Exactly solvable pieces for the spin-1/2 Heisenberg model on a partly bond-decorated maple-leaf lattice, J = (−1/2, 1, 2/3, 1/2)

Spins 1/2 sit on the infinite maple-leaf lattice with an extra site on each bond of one kind. Its 2D cell has twelve sites (A1 to A6, B1 to B6), and A6(0,−1) is A6 shifted by (0,−1) cells. Each cell's 21 bonds form four symmetry classes:
class 1, J₁ = −1/2: A1–A2, A1–A3, A2–A3, A4–A5, A4–A6, A5–A6 (original bonds, making triangles)
class 2, J₂ = 1: A1–A6(0,−1), A2–A4, A3–A5(1,0) (original bonds, making dimers)
class 3, J₃ = 2/3: A1–B6, A2–B1, A3–B3, A4–B4, A5–B2, A6–B5 (making dimers)
class 4, J₄ = 1/2: A1–B2(1,0), A2–B5(0,−1), A3–B4, A4–B6(0,1), A5–B1, A6–B3(−1,0) (making dimers)
H = Σ J Sᵢ·Sⱼ counts each bond once, with ħ = 1. Bound the ground-state energy per site, e.

Decimal bounds are rounded outwards (lower ones down, upper ones up). Gaps and percentages come from the printed numbers.

Let cₖ be the mean of ⟨S·S⟩ over class k. The classes have 1/2, 1/4, 1/2 and 1/2 bonds per site, so e = −(1/4)c₁ + (1/4)c₂ + (1/3)c₃ + (1/4)c₄. An operator inequality on a small piece, averaged over its symmetry copies, constrains c₁, c₂, c₃ and c₄ in any state. Minimizing e under such constraints gives a lower bound. A piece's sites are numbered as listed, and a sum of spins shares its letter with its quantum number.

Single bonds allow −3/4 ≤ c₁, c₂, c₃, c₄ ≤ 1/4, so e ≥ −11/16, with the optimum c = (1/4, −3/4, −3/4, −3/4).

Stars.
(a) On the two-arm star {A1, B6, A6(0,−1)}, K = S₂+S₃ and T = S₁+K give S₁·K = (1/2)T(T+1) − (1/2)K(K+1) − 3/8, with minimum −1 at (K, T) = (1, 1/2) (next 0 at (0, 1/2), then 1/2 at (1, 3/2)). Its bonds 1–3 (class 2) and 1–2 (class 3) give c₂ + c₃ ≥ −1, which the last optimum's −3/2 violates.
(b) The two-arm star {A1, B6, B2(1,0)} has the levels of (a). Its bonds 1–2 (class 3) and 1–3 (class 4) give c₃ + c₄ ≥ −1, which the last optimum's −3/2 violates.
(c) On the three-arm star {A1, B6, A6(0,−1), B2(1,0)}, K = S₂+S₃+S₄ and T = S₁+K give S₁·K = (1/2)T(T+1) − (1/2)K(K+1) − 3/8, with minimum −5/4 at (K, T) = (3/2, 1) (next −3/4 at (1/2, 0), then 1/4 at (1/2, 1)). Its bonds 1–3 (class 2), 1–2 (class 3) and 1–4 (class 4) give c₂ + c₃ + c₄ ≥ −5/4, which the last optimum's −9/4 violates.
By c₁ ≤ 1/4, (a), (b) and (c), e = (1/4)(−c₁) + (1/12)(c₂ + c₃) + (1/12)(c₃ + c₄) + (1/6)(c₂ + c₃ + c₄) ≥ −1/16 − 1/12 − 1/12 − 5/24 = −7/16, now at c = (1/4, −1/4, −3/4, −1/4).

Simplices gain nothing, as c = (1/4, −1/4, −3/4, −1/4) still satisfies the one inequality kept for these pieces: 3c₁ ≥ −3/4, from equal weights on the triangle {A1, A2, A3}.

Complete multipartite pieces gain nothing, as c = (1/4, −1/4, −3/4, −1/4) still satisfies the one inequality kept for these pieces: c₁ + c₂ + c₃ + c₄ ≥ −2, from equal weights on the square {A1, A4(0,−1), B6, A6(0,−1)} (opposite corners first).

Pieces with weighted inner bonds gain nothing, as c = (1/4, −1/4, −3/4, −1/4) still satisfies all 15 inequalities kept for these pieces, which aren't listed here.

Trial states give upper bounds.
Point the spins in a plane, with A1 at 0°, A2 at 290°, A3 at 325°, A4 at 55°, A5 at 20°, A6 at 345°, B1 at 145°, B2 at 165°, B3 at 180°, B4 at 200°, B5 at 195°, B6 at 150°, and turn them by 70° and 125° per cell along the two axes. Then c₁ = (1/6)cos 35° + (1/12)cos 70°, c₂ = (1/6)cos 125° + (1/12)cos 140°, c₃ = (1/6)cos 145° + (1/12)cos 150° and c₄ = (1/6)cos 125° + (1/12)cos 140°, so e ≤ −0.1905.
Put B1, B2, B3, B4, B5 and B6 down and A1, A2, A3, A4, A5 and A6 up in every cell. Then 0 of 6, 0 of 3, 6 of 6 and 6 of 6 bonds are antiparallel, so c = (1/4, 1/4, −1/4, −1/4) and e ≤ −7/48 < −0.1458.
On each antiparallel bond, with i up and j down, now apply exp(−2iθ SˣᵢSʸⱼ), and write s = sin θ, u = cos θ. These gates commute, and a partner of spin S shortens a site's mean spin by u^(2S). Summing 2S over a site's partners gives m = 2. With g = uᵐ⁻¹, a gated bond's ⟨S·S⟩ is multiplied by gᵢgⱼ + s(gᵢ + gⱼ), and any other's by u^(2S) for each partner that its ends don't share:
  c₁ = (1/4)u⁴
  c₂ = (1/4)u⁴
  c₃ = −(1/4)u² − (1/2)su
  c₄ = −(1/4)u² − (1/2)su
At s = 0.53, c ≈ (0.1293, 0.1293, −0.4045, −0.4045) and e ≤ −0.2359.
Or isolate the bonds {A1, B6}, {A2, B1}, {A3, B3}, {A4, B4}, {A5, B2} and {A6, B5}, repeated in every cell. Rotation-averaged ground states make all other bonds vanish. So e ≤ (−6 × 1/2)/12 = −1/4 = −0.25.

Each row keeps the pieces above it, except in the last column. Gaps run from the exact fractions above to the −1/4 of the product of pieces, relative to its magnitude.
pieces added | inequalities kept for these pieces (the strongest for each left side) | e ≥ | gap | e ≥ from these and single bonds
single bonds | 8 | −0.6875 | 175% | −0.6875
stars | 19 | −0.4375 | 75% | −0.4375
simplices | 1 | −0.4375 | 75% | −0.6875
complete multipartite pieces | 1 | −0.4375 | 75% | −0.6875
pieces with weighted inner bonds | 15 | −0.4375 | 75% | −0.6875
Of the inequalities kept in all rows together, 31 aren't printed above, as no bound in the table needs them.

So −0.4375 ≤ e ≤ −0.2500. The product of pieces, with c = (0, 0, −3/4, 0), leaves slack 1/4 in c₁ ≤ 1/4, 1/4 in (a), 1/4 in (b) and 1/2 in (c). Multiplied by 1/4, 1/12, 1/12 and 1/6, that is 33%, 11%, 11% and 44% of the gap of 3/16 (99% in all, owing to rounding). With e ≤ −1/4, single bonds and the lettered inequalities force c₁ ≥ −0.500.